He⁺ in a trap and in an electric field of 2.5, m = 1: from a local energy fitted at a few configurations to a proof

An electron moves at distance r from a nucleus of charge 2 fixed at the origin. A harmonic trap of frequency 2 is centred on the origin. An electric field of 2.5 is parallel to z. E is the lowest level with angular momentum 1 about the z axis. In atomic units
  H = −∇²/2 + V, with V = −2/r + 5z/2 + 2r².
A large variational calculation gives E ≈ 2.20172 (computed). The task is to prove a lower bound without a basis set.

The configurations are |z| ≤ r. The lowest state is unique and has no nodes beyond those that its symmetry forces, so it is χ times a function of r and z, where χ = x + iy. As ∇²χ = 0, ∇²(χf) = χΔf, where Δf = ∇²f + 2∇χ·∇f/χ. Then
  |∇r|² = 1, |∇z|² = 1, ∇r·∇z = z/r, Δr = 4/r, Δz = 0.

The local energy of φ = χ exp(−S) is
  W = Hφ/φ = V + ΔS/2 − |∇S|²/2.
For any state ψ of this form, integration by parts gives ⟨ψ|H − W|ψ⟩ = ∫|∇ψ − ψ∇φ/φ|²/2 ≥ 0, so E ≥ inf W (Barta's inequality). Here S must be finite inside the region. It may have cusps, but no kink across a surface, which would add a delta function to W. It is easy to choose the coefficients that maximize the lowest W on a sample of configurations, but that proves nothing, since the optimum tends to push W down wherever it is not sampled. So minimize W numerically to find a counterexample, a simple configuration where W is lower, add it to the sample, and optimize again. The coefficients are rounded one at a time, optimizing the rest again. Rounding can lower W a little. The final bound is a round number just below inf W, and its gap to E comes from the printed numbers. Where W can diverge, the constraint is that its leading coefficient is not negative. Limits are for ε → 0⁺.

Take S = αr + βz + γ ln(3 + r²) + δ ln(1 + r²), for which
  W = 2(α − 1)/r − β²/2 + 5z/2 + 2r² + 5δ/(1 + r²) − 2δr²/(1 + r²)² + 5γ/(3 + r²) − 2γr²/(3 + r²)² − (α + 2δr/(1 + r²) + 2γr/(3 + r²))²/2 − βz(α + 2δr/(1 + r²) + 2γr/(3 + r²))/r.
The last two terms of S were picked by scanning about 30 simple ones, with constants sized from the variational wave function. That scan already optimized S over all configurations, and proved E ≥ 1.71 with
  S = 1.2r + 1.04z + 5.4 ln(3 + r²) − 1.3 ln(1 + r²).
Here the coefficients are found again from a sample, and the known optimum's gap to E sets how finely to round, and when to stop.

Begin with a sample of typical configurations, drawn at random from the variational wave function and moved to the nearest points of a coarse grid:
  r = 1.1, z = −0.9 (at 145° to +z): W ≈ −1.648 + 1.818α + 1.051γ + 1.767δ − (0.7071α − 0.5785β + 0.3695γ + 0.7039δ)² − (0.4066β)²
  r = 0.6, z = 0.4 (at 48° to +z): W ≈ −1.613 + 3.333α + 1.424γ + 3.287δ − (0.7071α + 0.4714β + 0.2525γ + 0.6239δ)² − (0.527β)²
  r = 1, z = 0 (at 90° to +z): W = −α²/2 − αγ/2 − αδ − β²/2 − γ²/8 − γδ/2 − δ²/2 + 2α + 9γ/8 + 2δ
  r = 0.75, z = −0.25 (at 109° to +z): W ≈ −2.167 + 2.667α + 1.315γ + 2.739δ − (0.7071α − 0.2357β + 0.2977γ + 0.6788δ)² − (0.6667β)²
  r = 0.6, z = −0.4 (at 132° to +z): W ≈ −3.613 + 3.333α + 1.424γ + 3.287δ − (0.7071α − 0.4714β + 0.2525γ + 0.6239δ)² − (0.527β)²

Round 1. The best coefficients for the sample are about δ = −9, γ = 25, β = 1.1 and α = 0.3, and the lowest W in it is then 2.90. That is above the computed E, so W must be lower somewhere else.
A counterexample is r = ε, z = ε (at the origin, along +z), where
  εW → 2α − 2.
With these coefficients that is −1.4, so W → −∞. Add it to the sample.

Round 2. The best coefficients for the sample are about δ = −9.9, γ = 25.4, β = 1.1 and α = 1.025, and the lowest W in it is then 2.90. That is above the computed E, so W must be lower somewhere else.
A counterexample is r = 2, z = 0 (at 90° to +z), where
  W ≈ 7 + α + 0.551γ + 0.68δ − (0.7071α + 0.4041γ + 0.5657δ)² − (0.7071β)².
With these coefficients that is −14.3. Add it to the sample.

Round 3. The best coefficients for the sample are about δ = −3.4, γ = 10.2, β = 0.92 and α = 1.03, and the lowest W in it is then 2.32. That is above the computed E, so W must be lower somewhere else.
A counterexample is r = 0.1, z = 0.1 (along +z), where
  W ≈ −19.73 + 20α + 1.659γ + 4.931δ − (0.7071α + 0.7071β + 0.04698γ + 0.14δ)².
With these coefficients that is −0.88. Add it to the sample.

Round 4. The best coefficients for the sample are about δ = −3.6, γ = 10.1, β = 0.9 and α = 1.27, and the lowest W in it is then 2.30. That is above the computed E, so W must be lower somewhere else.
A counterexample is r = 0.2, z = 0.2 (along +z), where
  W ≈ −9.42 + 10α + 1.636γ + 4.734δ − (0.7071α + 0.7071β + 0.09304γ + 0.272δ)².
With these coefficients that is 0.53. Add it to the sample.

Round 5. The best coefficients for the sample are about δ = −3.6, γ = 9.5, β = 0.92 and α = 1.63, and the lowest W in it is then 2.25. That is above the computed E, so W must be lower somewhere else.
A counterexample is r = 2, z = −2 (along −z), where
  W ≈ 2 + α + 0.551γ + 0.68δ − (0.7071α − 0.7071β + 0.4041γ + 0.5657δ)².
With these coefficients that is 1.11. Add it to the sample.

Round 6. The best coefficients for the sample are about δ = −2.24, γ = 7.4, β = 1.01 and α = 1.3, and the lowest W in it is then 2.13.
A counterexample is r = 1.6, z = −1.6 (along −z), where
  W ≈ −0.13 + 1.25α + 0.7337γ + 1.001δ − (0.7071α − 0.7071β + 0.407γ + 0.6356δ)².
With these coefficients that is 1.47. Add it to the sample.

Round 7. The best coefficients for the sample are about δ = −0.87, γ = 4.7, β = 1.05 and α = 1.07, and the lowest W in it is then 1.89.
A counterexample is r = 0.8, z = 0.8 (along +z), where
  W ≈ 0.78 + 2.5α + 1.277γ + 2.573δ − (0.7071α + 0.7071β + 0.3108γ + 0.6899δ)².
With these coefficients that is 1.65. Add it to the sample.

Round 8. The best coefficients for the sample are about δ = −1.2, γ = 5, β = 1 and α = 1.16, and the lowest W in it is then 1.87.
A counterexample is r = 0.3, z = 0.3 (along +z), where
  W ≈ −5.737 + 6.667α + 1.599γ + 4.436δ − (0.7071α + 0.7071β + 0.1373γ + 0.3892δ)².
With these coefficients that is 1.62. Add it to the sample.

Round 9. The best coefficients for the sample are about δ = −1.3, γ = 4.9, β = 1 and α = 1.32, and the lowest W in it is then 1.85.
A counterexample is r = 0.5, z = 0.5 (along +z), where
  W ≈ −2.25 + 4α + 1.491γ + 3.68δ − (0.7071α + 0.7071β + 0.2176γ + 0.5657δ)².
With these coefficients that is 1.67. Add it to the sample.

Round 10. The best coefficients for the sample are about δ = −0.82, γ = 4.6, β = 1 and α = 1.04, and the lowest W in it is then 1.82.
A counterexample is r = 1.4, z = −1.4 (along −z), where
  W ≈ −1.009 + 1.429α + 0.8487γ + 1.242δ − (0.7071α − 0.7071β + 0.3992γ + 0.6689δ)².
With these coefficients that is 1.63. Add it to the sample.

Round 11. The best coefficients for the sample are about δ = −1.5, γ = 6, β = 1.056 and α = 1.17, and the lowest W in it is then 1.71.
A counterexample is r = 1, z = 1 (along +z), where
  W ≈ 2.5 + 2α + 1.125γ + 2δ − (0.7071α + 0.7071β + 0.3536γ + 0.7071δ)².
With these coefficients that is 1.65. Add it to the sample.

Round 12. The best coefficients for the sample are about δ = −1.3, γ = 5.5, β = 1.04 and α = 1.15, and the lowest W in it is then 1.72.
No configuration is much lower now. With S = 1.15r + 1.04z + 5.5 ln(3 + r²) − 1.3 ln(1 + r²), the inequality W ≥ 1.68, with its denominators cleared, was verified rigorously for all configurations by Bernstein subdivision. That proves E ≥ 1.68, which leaves a gap of 0.52 to the computed E. This bound is worse than the 1.71 that the scan had already proved. Without rounding, the lowest W in the sample could reach 1.72 (computed). So no coefficients can give more than about that, and the rest of the gap needs more terms.